Raising a lower bound a few operators at a time: two empty orbitals and two lone pairs of nitroxyl with its N–O bond stretched to 2.10 Å, with one electron removed

Nitroxyl (HNO, SMILES N=O), with its N–O bond stretched from 1.20 to 2.10 Å. It lies in the xy plane. We keep 4 electrons in 4 localized RHF/cc-pVDZ orbitals, and freeze the other 12. Filled in the mean field: 1 = s(N), 2 = p(N). Empty: 3 = p(O), 4 = pz(N).

Let a_p and b_p remove an up and a down electron from orbital p, and E_pq = a_p†a_q + b_p†b_q. Then H = Σ h_pq E_pq + ½ Σ (pq|rs) (E_pq E_rs − δ_qr E_ps) is defined by these rounded integrals, with h_pq = h_qp and (pq|rs) = (qp|rs) = (rs|pq). Any others are set to zero. That can drop small repulsion integrals. With that and the rounding, this H is only a model of the active space. Energies are in millihartree.
h11 = −2713, h22 = −2252, h33 = −1126, h44 = −2342, h12 = −25, h13 = 180, h23 = −259
(11|11) = 747, (11|22) = 619, (11|33) = 330, (11|44) = 662, (22|22) = 634, (22|33) = 335, (22|44) = 608, (33|33) = 750, (33|44) = 301, (44|44) = 725
(12|12) = 108, (13|13) = 27, (14|14) = 114, (23|23) = 58, (24|24) = 33, (34|34) = 6
(11|12) = 11, (11|13) = −76, (11|23) = 91, (22|12) = 14, (22|13) = −47, (22|23) = 94, (33|12) = −58, (33|13) = 41, (33|23) = −99, (44|12) = 15, (44|13) = −64, (44|23) = 99
(12|13) = 18, (12|23) = 10, (13|23) = −30, (14|24) = 6, (14|34) = −16, (24|34) = 9

Here we take one electron away, and keep the same orbitals and geometry.

E₀ is the lowest energy of this finite-basis H for N↑ = 2 up and N↓ = 1 down electrons. Write u_p = a_p†a_p and d_p = b_p†b_p for the occupations. ⟨H⟩ is linear in the moments, the expectation values of normal-ordered products, which make up the reduced density matrices (RDMs). As H is real, we can take the state to be real, so that a product and its adjoint have the same moment. Minimizing ⟨H⟩ over all values of the moments that meet a chosen set of necessary conditions is a semidefinite program, and gives a lower bound (the variational 2-RDM method, or bootstrap).

The N-representability conditions that we impose are:
- Sum rules: ⟨(N↑ − 2)X⟩ = ⟨(N↓ − 1)X⟩ = 0, where X is 1, a_p†a_q or b_p†b_q.
- Box bounds: a product of occupations has a moment between 0 and 1, and any other moment is within ±0.5.
- ⟨A†A⟩ ≥ 0 for each single operator A that is a product of one or two creators or annihilators.
- The square O†O has ⟨O†O⟩ ≥ 0 for every real combination O of the operators in a chosen basis, so that their moment matrix ⟨A†B⟩ is positive semidefinite. It has a block for each way of changing N↑ and N↓: a†a (with b†b and 1), a†b, b†a, aa, ba, bb, a†a†, a†b†, b†b†, a, b, a† and b†. Complete blocks give the P (pair), Q (hole pair) and G (particle–hole) conditions.

This H is small enough to diagonalize, so we do that first. To make a trial state, we take the main kets of the exact lowest state, and optimize and round their amplitudes. This trial state, which we don't normalize, gives an upper bound. In its kets, pq creates the singlet pair a_p†b_q† + a_q†b_p†, pp creates a_p†b_p†, and a lone p creates a_p†.
ψ = 500|11 2⟩ + 74|11 3⟩ − 72|44 2⟩ − 29|13 2⟩ − 10|44 3⟩ + 6|44 1⟩ + 2|22 3⟩ + 2|33 1⟩
Its energy is U ≈ −5837.511, and its correlation energy, counted from the determinant of its most occupied natural orbitals, is 16.8. The orbitals hold 1.95, 0.98, 0.03 and 0.04 electrons. By the gap we mean U minus the lower bound, and by a gain or loss a rise or fall of the lower bound. We also solve with complete blocks beforehand, and use that bound and E₀ to judge our progress and decide when to stop.

We start with an empty basis. The bound is then −8066.

At each step we look for single operators or small groups that would rule out the current minimizer, and shortlist them, mainly by cheap estimates that use ψ. We try each candidate by solving again, and keep the one that raises the bound most per operator. Those that we show or work through are picked afterwards: the winner, and a sample that favours large gains and violations. Choices are made before rounding, and ties or very near ties are broken arbitrarily. Gains, losses and computed bounds follow from the rounded gaps, so a very small gain or loss shows as zero. Moments, matrix entries, weights and other diagnostics are each rounded from unrounded values, so they can disagree in the last digits, or show as zero when small. Numbers are computed in floating point unless they are called proved. Proved bounds are rounded outwards, and the windows between them come from the printed numbers, as do percentages. By the minimizer we mean the optimal moments, taken near their analytic centre if they aren't unique.

The dual solution is a certificate: it writes ⟨H⟩ as the bound plus nonnegative terms, such as weighted squares. A term's slack is its value in ψ, so the slacks add up to the gap and show where the bound, or ψ, falls short. In a tight certificate, an operator's square can therefore have a large weight only if the operator nearly annihilates ψ. A certificate's split into squares isn't unique, so squares that we quote in different places can come from different splits.

Step 1. The gap is 2228. We try 22 candidates, and show 7.
(a) The minimizer has ⟨a2†b3†b2a3⟩ = −0.5 (0.00 in ψ; coefficient 116 in ⟨H⟩, counting every term with this moment), ⟨u3b2†b3⟩ = 0.5 (0.00 in ψ; coefficient −198 in ⟨H⟩), ⟨d3a2†a3⟩ = 0.5 (0.00 in ψ; coefficient −198 in ⟨H⟩), ⟨u2d3⟩ = 0, ⟨u3d2⟩ = 0 and ⟨u3d3⟩ = 0. For O = b3a2 + b2a3 − b3a3,
⟨O†O⟩ = ⟨u2d3⟩ + ⟨u3d2⟩ + ⟨u3d3⟩ + 2⟨a2†b3†b2a3⟩ − 2⟨d3a2†a3⟩ − 2⟨u3b2†b3⟩ = 0.00 + 0.00 + 0.00 − 1.00 − 1.00 − 1.00 = −3.00, against less than 0.01 in ψ.
Adding b3a2, b2a3 and b3a3 would constrain ⟨u3b2†b3⟩, ⟨d3a2†a3⟩ and ⟨a2†b3†b2a3⟩, whose box-bound terms have slack 196 + 193 + 58 = 447. They gain 449.
(b) The minimizer has ⟨a2†b3†b1a3⟩ = 0.5 (−0.01 in ψ; coefficient −60 in ⟨H⟩), ⟨u3d1⟩ = 0, ⟨u3b1†b2⟩ = 0.5 and ⟨u3b1†b3⟩ = −0.5. For O = b3a2 − b1a3 + b2a3 − b3a3,
⟨O†O⟩ = ⟨u2d3⟩ + ⟨u3d1⟩ + ⟨u3d2⟩ + ⟨u3d3⟩ − 2⟨a2†b3†b1a3⟩ + 2⟨a2†b3†b2a3⟩ − 2⟨d3a2†a3⟩ − 2⟨u3b1†b2⟩ + 2⟨u3b1†b3⟩ − 2⟨u3b2†b3⟩ = 0.00 (diagonal) − 6.00 (cross terms) = −6.00, against 0.04 in ψ.
Adding b3a2, b1a3, b2a3 and b3a3 would constrain ⟨u3b2†b3⟩, ⟨d3a2†a3⟩, ⟨u3b1†b3⟩, ⟨u3b1†b2⟩ and 2 more, whose box-bound terms have slack 196 + 193 + 111 + 70 + 88 = 658. They gain 666.
Gains from other candidates: a2†a3, b3†b2 and d3 → 322; b4†b2 and b4†b3 → 34; b2†a3 and b3†a3 → 198; b3a2 and b3a3 → 193; a1†b1†, a1†b3† and a3†b1† → 92.
We keep b3a2, b1a3, b2a3 and b3a3.

Step 2. The gap is 1562. We try 22 candidates.
Terms with most slack, taking at most one from each block: 228(0.5 + ⟨a1†b4†b1a4⟩) has 114; 216(0.5 + ⟨a1†b1†b2a2⟩) has 108; 216(0.5 + ⟨a1†b2†b1a2⟩) has 108.
The off-diagonal moments that lower the minimizer's energy most, relative to ψ, are ⟨b2†b3⟩ = 0.5 (0.00 in ψ; coefficient −518 in ⟨H⟩), ⟨a2†a3⟩ = 0.5 (0.14 in ψ; coefficient −518 in ⟨H⟩) and ⟨a1†a3⟩ = −0.5 (−0.06 in ψ; coefficient 360 in ⟨H⟩).
As a check, we then solve for each operator not yet in block ba, with these gains: b1a1 → 73; b2a1 → 75; b3a1 → 234; b4a1 → 0; b1a2 → 77; b2a2 → 78; b4a2 → 0; b4a3 → 0; b1a4 → 0; b2a4 → 0; b3a4 → 0; b4a4 → 40.
The best of these is also the best of our candidates. We keep b3a1, which takes a pair from s(N) and p(O). Since b3a1 takes an electron from the nearly empty p(O), it nearly annihilates ψ, and its square averages to only 0.0032 there. The new certificate has b3a1 in the square of b3a3 + 0.8 b3a1 − 0.65 b3a2 − 0.27 b2a3 + …, with weight 139, and its cross terms with b3a1 supply all of the coefficient −60 of ⟨a1†b3†b2a3⟩ in ⟨H⟩.

In tables, O combines the new operators, and perhaps some already in the basis, so that its square has a negative average at the minimizer.

Step 3. The gap is 1328. We try 22 candidates, and show 9.
The minimizer has ⟨a1†b4†b1a4⟩ = −0.5 (0.00 in ψ; coefficient 228 in ⟨H⟩), ⟨u1u4⟩ = 1 (0.00 in ψ), ⟨u4⟩ = 1, ⟨d4⟩ = 0 and ⟨d1d4⟩ = 0. For O = a1†a4 + b1†b4,
⟨O†O⟩ = [⟨u4⟩ − ⟨u1u4⟩] + [⟨d4⟩ − ⟨d1d4⟩] + 2⟨a1†b4†b1a4⟩ = 0.00 + 0.00 − 1.00 = −1.00, against 0.04 in ψ.
Adding a1†a4 and b1†b4 would constrain ⟨a1†b4†b1a4⟩, whose box-bound term has slack 114. They gain 114.
Other candidates:
add | O | ⟨O†O⟩ | in ψ | gain
d2, b2†b3 | d2 − b2†b3 | −1.0 | <0.01 | 66
a1†b1, a4†b4 | a1†b1 − a4†b4 | −1.0 | <0.01 | 114
b1a1 | b3a2 − b1a3 + 0.7 b1a1 | −0.91 | 0.60 | 73
b2a1 | b2a1 − b3a1 | −1.0 | <0.01 | 95
b2a1, b1a2, b4a4 | b2a1 + b1a2 + b3a2 + b4a4 | −6.0 | 0.84 | 335
b4a4 | b3a1 − b4a4 | −1.0 | 0.01 | 56
a1†b4†, a4†b1† | a1†b4† + a4†b1† | −1.0 | 0.01 | 114
b2, b3 | b2 − b3 | −1.0 | <0.01 | 66
We keep b2a1, b1a2 and b4a4.

Step 4. The gap is 993. We try 22 candidates, and show 10.
(a) The minimizer has ⟨a1†b1†b3a3⟩ = −0.5 (0.00 in ψ; coefficient 54 in ⟨H⟩), ⟨a1†b1†b4a4⟩ = −0.5 (−0.14 in ψ; coefficient 228 in ⟨H⟩), ⟨u1d1⟩ = 0.89, ⟨u3d3⟩ = 0.00, ⟨u4d4⟩ = 0.00 and ⟨a3†b3†b4a4⟩ = 0.00. For O = b3a3 + b4a4 + 0.8 b1a1,
⟨O†O⟩ = ⟨u3d3⟩ + ⟨u4d4⟩ + 0.64⟨u1d1⟩ + 2⟨a3†b3†b4a4⟩ + 1.6⟨a1†b1†b3a3⟩ + 1.6⟨a1†b1†b4a4⟩ = 0.00 + 0.00 + 0.57 + 0.00 − 0.80 − 0.80 = −1.03, against 0.42 in ψ.
Adding b1a1 would constrain ⟨a1†b1†b4a4⟩, ⟨a1†b1†b3a3⟩, ⟨a1†b1†b3a2⟩, ⟨a1†b1†b2a3⟩ and 2 more, whose box-bound terms have slack 82 + 27 + 18 + 18 + 4 = 149. It gains 158.
(b) The minimizer has ⟨d2a2†a3⟩ = 0.5 (0.00 in ψ; coefficient 188 in ⟨H⟩), ⟨u2d2⟩ = 0 and ⟨u3d2⟩ = 0.00. For O = b2a2 − b2a3,
⟨O†O⟩ = ⟨u2d2⟩ + ⟨u3d2⟩ − 2⟨d2a2†a3⟩ = 0.00 + 0.00 − 1.00 = −1.00, against less than 0.01 in ψ.
Adding b2a2 would constrain ⟨a2†b2†b3a3⟩, ⟨a2†b2†b4a4⟩, ⟨a1†b3†b2a2⟩, ⟨a2†b2†b1a3⟩ and 3 more, whose box-bound terms have slack 58 + 33 + 10 + 10 + 12 = 123. It gains 153.
(c) The minimizer has ⟨a2†b2†b3a3⟩ = −0.5 (0.00 in ψ; coefficient 116 in ⟨H⟩), ⟨u3⟩ = 0.00, ⟨d2⟩ = 0.11, ⟨u2u3⟩ = 0 and ⟨d2d3⟩ = 0. For O = a2†a3 + 0.9 b3†b2,
⟨O†O⟩ = [⟨u3⟩ − ⟨u2u3⟩] + 0.81[⟨d2⟩ − ⟨d2d3⟩] + 1.8⟨a2†b2†b3a3⟩ = 0.00 + 0.09 − 0.90 = −0.81, against 0.021 in ψ.
Adding a2†a3 and b3†b2 would constrain ⟨a2†b2†b3a3⟩, whose box-bound term has slack 58. They gain 57.
Gains from other candidates: a1†a4 and b1†b4 → 114; b3†b2 and d3 → 58; a1†b1 and a4†b4 → 114; a1†b2 and a1†b3 → 58; a3†b2 and a3†b3 → 58; a1†b4† and a2†b4† → 2; a1†b4† and a4†b1† → 114.
We keep b1a1, which takes a pair from s(N). To see why b4a4 and b1a1 go together, note that b4a4|44 2⟩ = b1a1|11 2⟩. These kets have amplitudes −72 and 500 in ψ, so they cancel in b4a4 + 0.14 b1a1. Its square averages to 0.00015 in ψ, against 0.020 for b4a4 alone. The new certificate has b1a1 in the square of b4a4 + 0.3 b1a1 + 0.24 b3a3 + 0.16 b3a2 + …, with weight 381, and its cross terms with b1a1 supply all of the coefficient 228 of ⟨a1†b1†b4a4⟩ in ⟨H⟩.

Step 5. The gap is 835. We try 22 candidates, and show 10.
Off the diagonal, the energy is lowered most by ⟨b2†b3⟩ = 0.5 (0.00 in ψ; coefficient −518 in ⟨H⟩), ⟨a2†a3⟩ = 0.5 (0.14 in ψ; coefficient −518 in ⟨H⟩), ⟨a1†a3⟩ = −0.5 (−0.06 in ψ; coefficient 360 in ⟨H⟩) and ⟨a1†b4†b1a4⟩ = −0.5 (0.00 in ψ; coefficient 228 in ⟨H⟩).
The minimizer has ⟨b2†b3⟩ = 0.5 (0.00 in ψ; coefficient −518 in ⟨H⟩), ⟨d2⟩ = 0.08, ⟨d3⟩ = 0.01, ⟨u3d2⟩ = 0.00, ⟨u3d3⟩ = 0.00 and ⟨u3b2†b3⟩ = 0.00. For O = a3†b3 − 0.9 a3†b2,
⟨O†O⟩ = [⟨d3⟩ − ⟨u3d3⟩] + 0.81[⟨d2⟩ − ⟨u3d2⟩] − 1.8[⟨b2†b3⟩ − ⟨u3b2†b3⟩] = 0.01 + 0.06 − 0.90 = −0.83, against 0.003 in ψ.
Adding a3†b2 and a3†b3 would constrain ⟨b2†b3⟩, whose box-bound term has slack 61. They gain 57.
Other candidates:
add | O | ⟨O†O⟩ | in ψ | gain
a1†a4, b1†b4 | a1†a4 + 0.9 b1†b4 | −0.84 | 0.037 | 112
a2†a1, b1†b2 | b1†b2 + 0.9 a2†a1 | −0.70 | 0.018 | 66
d2, b2†b3 | b2†b3 − 0.9 d2 | −0.83 | 0.003 | 57
b3†b2, d3 | d3 − 0.9 b3†b2 | −0.83 | 0.003 | 57
a1†b1, a4†b4 | a1†b1 − a4†b4 | −1.0 | <0.01 | 114
a2†b3, a3†b2 | a2†b3 − 0.9 a3†b2 | −0.84 | <0.001 | 58
b2a2 | b2a2 + 0.7 b3a1 − 0.7 b3a2 | −1.4 | <0.01 | 205
a1†b4†, a2†b4† | a1†b4† + a2†b4† | −1.9 | 0.01 | 2
a1†b4†, a4†b1† | a1†b4† + a4†b1† | −1.0 | 0.01 | 114
We keep b2a2, which takes a pair from p(N).

Step 6. The gap is 630. We try 22 candidates, and show 8.
Terms with most slack: 228(0.5 + ⟨a1†b4†b1a4⟩) has 114; the square of b2a1 + 0.92 b1a3 + 0.46 b1a2 + 0.26 b3a1 + … with weight 175 has 63; 140(0.5 − ⟨a2†a3⟩) has 50.
(a) The minimizer has ⟨a1†b4†b1a4⟩ = −0.5 (0.00 in ψ; coefficient 228 in ⟨H⟩), ⟨u1⟩ = 1, ⟨u4⟩ = 0.04, ⟨d1⟩ = 0.79, ⟨d4⟩ = 0.04, ⟨u1d4⟩ = 0.04 and ⟨u4d1⟩ = 0. For O = a1†b4† + 0.8 a4†b1†,
⟨O†O⟩ = [1 − ⟨u1⟩ − ⟨d4⟩ + ⟨u1d4⟩] + 0.64[1 − ⟨u4⟩ − ⟨d1⟩ + ⟨u4d1⟩] + 1.6⟨a1†b4†b1a4⟩ = 0.00 + 0.11 − 0.80 = −0.69, against 0.005 in ψ.
Adding a1†b4† and a4†b1† would constrain ⟨a1†b4†b1a4⟩, whose box-bound term has slack 114. They gain 108.
(b) The minimizer has ⟨u1d1⟩ = 0.79 and ⟨u4d4⟩ = 0.04. For O = a1†b1 − a4†b4,
⟨O†O⟩ = [⟨d1⟩ − ⟨u1d1⟩] + [⟨d4⟩ − ⟨u4d4⟩] + 2⟨a1†b4†b1a4⟩ = 0.00 + 0.00 − 1.00 = −1.00, against less than 0.01 in ψ.
Adding a1†b1 and a4†b4 would constrain ⟨a1†b4†b1a4⟩, whose box-bound term has slack 114. They gain 114.
(c) The minimizer has ⟨a2†b4†b1a4⟩ = −0.5 (0.00 in ψ; coefficient 12 in ⟨H⟩), ⟨d1a1†a2⟩ = 0.5 (0.01 in ψ; coefficient 22 in ⟨H⟩) and ⟨u2d1⟩ = 0.79. For O = a1†b1 + a2†b1 − a4†b4,
⟨O†O⟩ = [⟨d1⟩ − ⟨u1d1⟩] + [⟨d1⟩ − ⟨u2d1⟩] + [⟨d4⟩ − ⟨u4d4⟩] − 2⟨d1a1†a2⟩ + 2⟨a1†b4†b1a4⟩ + 2⟨a2†b4†b1a4⟩ = 0.00 + 0.00 + 0.00 − 1.00 − 1.00 − 1.00 = −3.00, against 0.01 in ψ.
Adding a1†b1, a2†b1 and a4†b4 would constrain ⟨a1†b4†b1a4⟩, ⟨d1a1†a2⟩ and ⟨a2†b4†b1a4⟩, whose box-bound terms have slack 114 + 8 + 6 = 128. They gain 128.
Gains from other candidates: a1†a4 and b1†b4 → 112; b4†b2 and b4†b3 → 25; b2b1, b3b1 and b3b2 → 63; a1†a4† and a2†a4† → 37; a1†b4†, a2†b4† and a4†b1† → 122.
We keep a1†b1 and a4†b4.

Step 7. The gap is 516. We try 22 candidates, and show 6.
Off the diagonal, the energy is lowered most by ⟨a2†a3⟩ = 0.5 (0.14 in ψ; coefficient −518 in ⟨H⟩), ⟨a1†a3⟩ = −0.5 (−0.06 in ψ; coefficient 360 in ⟨H⟩) and ⟨b2†b3⟩ = 0.29 (0.00 in ψ; coefficient −518 in ⟨H⟩).
add | O | ⟨O†O⟩ | in ψ | gain
b1†b3, b2†b3 | b1†b3 + b2†b3 | −1.0 | 0.01 | 36
b4†b2, b4†b3 | b4†b3 − 0.9 b4†b2 | −1.3 | <0.01 | 25
a2†b1 | a1†b1 + a2†b1 | −1.0 | 0.01 | 14
a2†b2 | a2†b2 − a4†b4 | −1.0 | 0 | 94
a3a1, a3a2 | a3a1 − a3a2 | −1.0 | 0.01 | 37
b4b1, b4b2 | b4b1 + b4b2 | −1.0 | 0 | 37
We keep a2†b2, which flips the spin in p(N).

Step 8. The gap is 422. We try 22 candidates, and show 10.
Terms with most slack: 140(0.5 − ⟨a2†a3⟩) has 50; 97(0.5 + ⟨a1†a3⟩) has 43.
(a) The minimizer has ⟨a2†b4†b3a4⟩ = −0.5 (0.00 in ψ; coefficient 18 in ⟨H⟩), ⟨d3⟩ = 0.01, ⟨d4⟩ = 0.06, ⟨u2d3⟩ = 0.01 and ⟨u4d4⟩ = 0.06. For O = a2†b3 − a4†b4,
⟨O†O⟩ = [⟨d3⟩ − ⟨u2d3⟩] + [⟨d4⟩ − ⟨u4d4⟩] + 2⟨a2†b4†b3a4⟩ = 0.00 + 0.00 − 1.00 = −1.00, against less than 0.01 in ψ.
Adding a2†b3 would constrain ⟨a2†b4†b3a4⟩, whose box-bound term has slack 9. It gains 42.
(b) The minimizer has ⟨a1†b4†b2a4⟩ = −0.5 (0.00 in ψ; coefficient 12 in ⟨H⟩), ⟨d2⟩ = 0.05 and ⟨u1d2⟩ = 0.05. For O = a1†b2 − a4†b4,
⟨O†O⟩ = [⟨d2⟩ − ⟨u1d2⟩] + [⟨d4⟩ − ⟨u4d4⟩] + 2⟨a1†b4†b2a4⟩ = 0.00 + 0.00 − 1.00 = −1.00, against less than 0.01 in ψ.
Adding a1†b2 would constrain ⟨a1†b4†b2a4⟩, whose box-bound term has slack 6. It gains 9.
Gains from other candidates: the constant and a2†a3 → 60; a1†a2, a3†a2 and u3 → 99; a1†a3 and a2†a3 → 37; a2†b1 → 14; a3†b3 → 6; b1†a2 and b1†a3 → 64; a3a1 and a3a2 → 37; b4b1, b4b2 and b4b3 → 63.
We keep a2†b3, which moves an electron from p(O) to p(N) and flips its spin. Since a2†b3 takes an electron from the nearly empty p(O), it nearly annihilates ψ, and its square averages to about 0 there. The new certificate has a2†b3 in the square of a2†b3 − 0.14 a2†b2 − 0.11 a1†b1 + …, with weight 442, and its cross terms with a2†b3 supply −122 of the coefficient −518 of ⟨b2†b3⟩ in ⟨H⟩.

Step 9. The gap is 380. We try 22 candidates, and show 8.
Slack in each block or other part of the certificate, leaving out any that rounds to zero: box bounds 315, single operators 8, a†b 1, ba 56.
Off the diagonal, the energy is lowered most by ⟨a2†a3⟩ = 0.5 (0.14 in ψ; coefficient −518 in ⟨H⟩), ⟨a1†a3⟩ = −0.5 (−0.06 in ψ; coefficient 360 in ⟨H⟩) and ⟨d4b2†b3⟩ = −0.5 (0.00 in ψ; coefficient 180 in ⟨H⟩).
add | O | ⟨O†O⟩ | in ψ | gain
a1†a2, u3 | a1†a2 − u3 | −1.0 | 0.03 | 37
a1†a3, a2†a3 | a1†a3 + a2†a3 | −1.0 | 0.01 | 37
a2†a1, u3 | u3 − 0.6 a2†a1 | −0.40 | 0.022 | 34
b1†b2, b1†b3, d4 | b1†b2 + b1†b3 + d4 | −2.8 | 0.02 | 57
a1†b2 | a1†b2 − a4†b4 | −1.0 | <0.01 | 10
a1†b3 | a1†b3 + a4†b4 | −1.0 | 0 | 43
a3a1, a3a2 | a3a1 − a3a2 | −1.0 | 0.01 | 37
a1†a4†, a2†a4†, a3†a4† | a2†a4† + 0.8 a1†a4† + 0.5 a3†a4† | −1.2 | 0.15 | 53
We keep a1†b3, which moves an electron from p(O) to s(N) and flips its spin. The new certificate has a1†b3 in the square of a1†b3 + 0.31 a2†b3 + 0.1 a1†b1 − 0.08 a2†b2 + …, with weight 544, and its cross terms with a1†b3 supply 104 of the coefficient 360 of ⟨b1†b3⟩ in ⟨H⟩.

Step 10. The gap is 337. We try 22 candidates, and show 11.
(a) The minimizer has ⟨u3a1†a2⟩ = 0.5 (0.01 in ψ; coefficient −56 in ⟨H⟩), ⟨u2⟩ = 0.41 (0.98 in ψ), ⟨u3⟩ = 0.00 and ⟨u1u2⟩ = 0.41. For O = a1†a2 − u3,
⟨O†O⟩ = [⟨u2⟩ − ⟨u1u2⟩] + ⟨u3⟩ − 2⟨u3a1†a2⟩ = 0.00 + 0.00 − 1.00 = −1.00, against 0.03 in ψ.
Adding a1†a2 and u3 would constrain ⟨u3a1†a2⟩, whose box-bound term has slack 36. They gain 37.
(b) The minimizer has ⟨a2†a3⟩ = 0.5 (0.14 in ψ; coefficient −518 in ⟨H⟩), ⟨u2u3⟩ = 0 and ⟨u2a1†a3⟩ = 0. For O = u3 − 0.8 a1†a2 − 0.5 a3†a2,
⟨O†O⟩ = ⟨u3⟩ + 0.64[⟨u2⟩ − ⟨u1u2⟩] + 0.25[⟨u2⟩ − ⟨u2u3⟩] − 1.6⟨u3a1†a2⟩ − ⟨a2†a3⟩ − 0.8⟨u2a1†a3⟩ = 0.00 + 0.00 + 0.10 − 0.80 − 0.50 + 0.00 = −1.20, against 0.17 in ψ.
Adding a1†a2, a3†a2 and u3 would constrain ⟨a2†a3⟩ and ⟨u3a1†a2⟩, whose box-bound terms have slack 50 + 36 = 86. They gain 100.
(c) The minimizer has ⟨a3†b4†b3a4⟩ = −0.5 (0.00 in ψ; coefficient 12 in ⟨H⟩), ⟨d3⟩ = 0.00, ⟨d4⟩ = 0.06, ⟨u3d3⟩ = 0.00 and ⟨u4d4⟩ = 0.06. For O = a3†b3 − a4†b4,
⟨O†O⟩ = [⟨d3⟩ − ⟨u3d3⟩] + [⟨d4⟩ − ⟨u4d4⟩] + 2⟨a3†b4†b3a4⟩ = 0.00 + 0.00 − 1.00 = −1.00, against less than 0.01 in ψ.
Adding a3†b3 would constrain ⟨a3†b4†b3a4⟩, whose box-bound term has slack 6. It gains 6. The new minimizer satisfies this square mainly by moving ⟨a3†b4†b3a4⟩ from −0.5 to 0.00.
Gains from other candidates: the constant and a2†a3 → 60; a1†a3 and a2†a3 → 37; a2†a1 and u3 → 34; a1†b2 → 10; b1†a2 and b1†a3 → 65; a3a1 and a3a2 → 37; b4b1, b4b2 and b4b3 → 63; a1†a4†, a2†a4† and a3†a4† → 53.
We keep a1†a2, a3†a2 and u3. Note that u3|11 3⟩ = a3†a2|11 2⟩. These kets have amplitudes 74 and 500 in ψ, so they cancel in u3 − 0.15 a3†a2. Its square averages to 0.0032 in ψ, against 0.024 for u3 alone. The new certificate has a3†a2 in the square of u3 − 0.12 a3†a2 − 0.07 a1†a2, with weight 562, and its cross terms with a3†a2 supply −140 of the coefficient −518 of ⟨a2†a3⟩ in ⟨H⟩.

Steps 11 to 23, showing only what we keep:
step | gap | add | O | ⟨O†O⟩ | in ψ | gain
11 | 236.6 | a3†a1 | u3 + 0.4 a3†a1 | −0.23 | 0.13 | 59.3
12 | 177.3 | b1†b3, b2†b3, d4 | b1†b3 + b2†b3 + d4 | −2.9 | 0.03 | 73.3
13 | 104.0 | a3†b1 | a4†b4 + 0.5 a3†b1 | −0.28 | 0.24 | 15.2
14 | 88.8 | a1†a3 | a1†a2 + a1†a3 | −0.84 | 0.032 | 14.7
15 | 74.1 | a1†b2 | a1†b2 − a4†b4 | −1.0 | <0.01 | 11.5
16 | 62.6 | a2†b1 | a2†b1 − a4†b4 | −1.0 | 0.02 | 20.5
17 | 42.1 | a3†b2 | a3†b2 − a4†b4 | −1.0 | 0 | 9.0
18 | 33.1 | a1†b1†, a4†b4† | a1†b1† + a4†b4† | −0.50 | 0.72 | 17.4
19 | 15.70 | a3†b3 | a3†b3 − a4†b4 | −1.0 | <0.01 | 5.98
20 | 9.72 | a2†b2† | a1†b1† + 0.2 a2†b2† + 0.2 a4†b4† | −0.021 | 0.0044 | 4.01
21 | 5.71 | a3†b1† | a1†b1† − 0.6 a3†b1† + 0.2 a4†b4† | −0.018 | 0.010 | 1.12
22 | 4.59 | a3†b2† | a1†b1† + 0.2 a2†b2† + 0.16 a4†b4† + 0.1 a3†b2† | −0.0043 | 0.0048 | 0.92
23 | 3.67 | u4 | a1†a3 + 0.7 u4 | −0.10 | 0.013 | 0.71

With 34 operators added, the bound is −5840.472 and the gap is 2.961. We stop here to keep the program small.

Gains from completing one block: a†a → 2.831; a†b → 0.722; b†a → 0.709; aa → 1.773; ba → 0.794; bb → 0.402; a†a† → 1.773; a†b† → 0.485; b†b† → 0.000.
Completing every block, which gives all of P, Q and G, would leave a gap of 0.054. Adding the T1 and T2 conditions as well, ⟨O†O + OO†⟩ ≥ 0 for every cubic O, would leave 0.052.

To see which of the first 18 choices still matter, we take each out of the final basis in turn:
operators | gain when added | loss if removed now
b3a2, b1a3, b2a3, b3a3 | 666 | 77.9
b3a1 | 234 | 16.49
b2a1, b1a2, b4a4 | 335 | 60.5
b1a1 | 158 | 5.69
b2a2 | 205 | 13.18
a1†b1, a4†b4 | 114 | 250.4
a2†b2 | 94 | 65.1
a2†b3 | 42 | 9.20
a1†b3 | 43 | 16.98
a1†a2, a3†a2, u3 | 100 | 114.4
a3†a1 | 59.3 | 2.20
b1†b3, b2†b3, d4 | 73.3 | 62.7
a3†b1 | 15.2 | 16.36
a1†a3 | 14.7 | 8.28
a1†b2 | 11.5 | 6.46
a2†b1 | 20.5 | 7.08
a3†b2 | 9.0 | 9.04
a1†b1†, a4†b4† | 17.4 | 23.80

The sum-of-squares certificate for the conditions that we chose, rounded to rational numbers and verified in exact arithmetic, proves E₀ ≥ −5840.473. These are some of its main squares:
weight | operator | slack
992 | b3a3 − 0.39 b3a2 − 0.27 b2a3 + 0.22 b3a1 + … | 0.03
513 | u3 − 0.16 a3†a2 − 0.09 a1†a3 − 0.08 b1†b3 + … | 0.36
465 | a1†b1† + 0.16 a4†b4† + 0.15 a2†b2† − 0.09 a3†b1† + … | 0.16
357 | a1†b1 − 0.32 a4†b4 − 0.29 a2†b2 − 0.12 a2†b3 + … | 0.05
312 | b4a4 + 0.13 b1a1 + 0.07 b2a2 − 0.06 b3a1 + … | 0.01
244 | b3a1 − 0.59 b3a2 + 0.51 b2a1 + 0.18 b2a2 + … | 0.05
Note that a1†b1†|44 2⟩ = a4†b4†|11 2⟩. These kets have amplitudes −72 and 500 in ψ, so they cancel in a1†b1† + 0.14 a4†b4†. Its square averages to 0.00016 in ψ, against 0.020 for a1†b1† alone.

With the trial state, we have proved −5840.473 ≤ E₀ ≤ −5837.511, a window of 2.962, or 18% of ψ's correlation energy. Our earlier diagonalization gave E₀ ≈ −5837.564, so the lower bound is off by 2.909 and the upper by 0.053.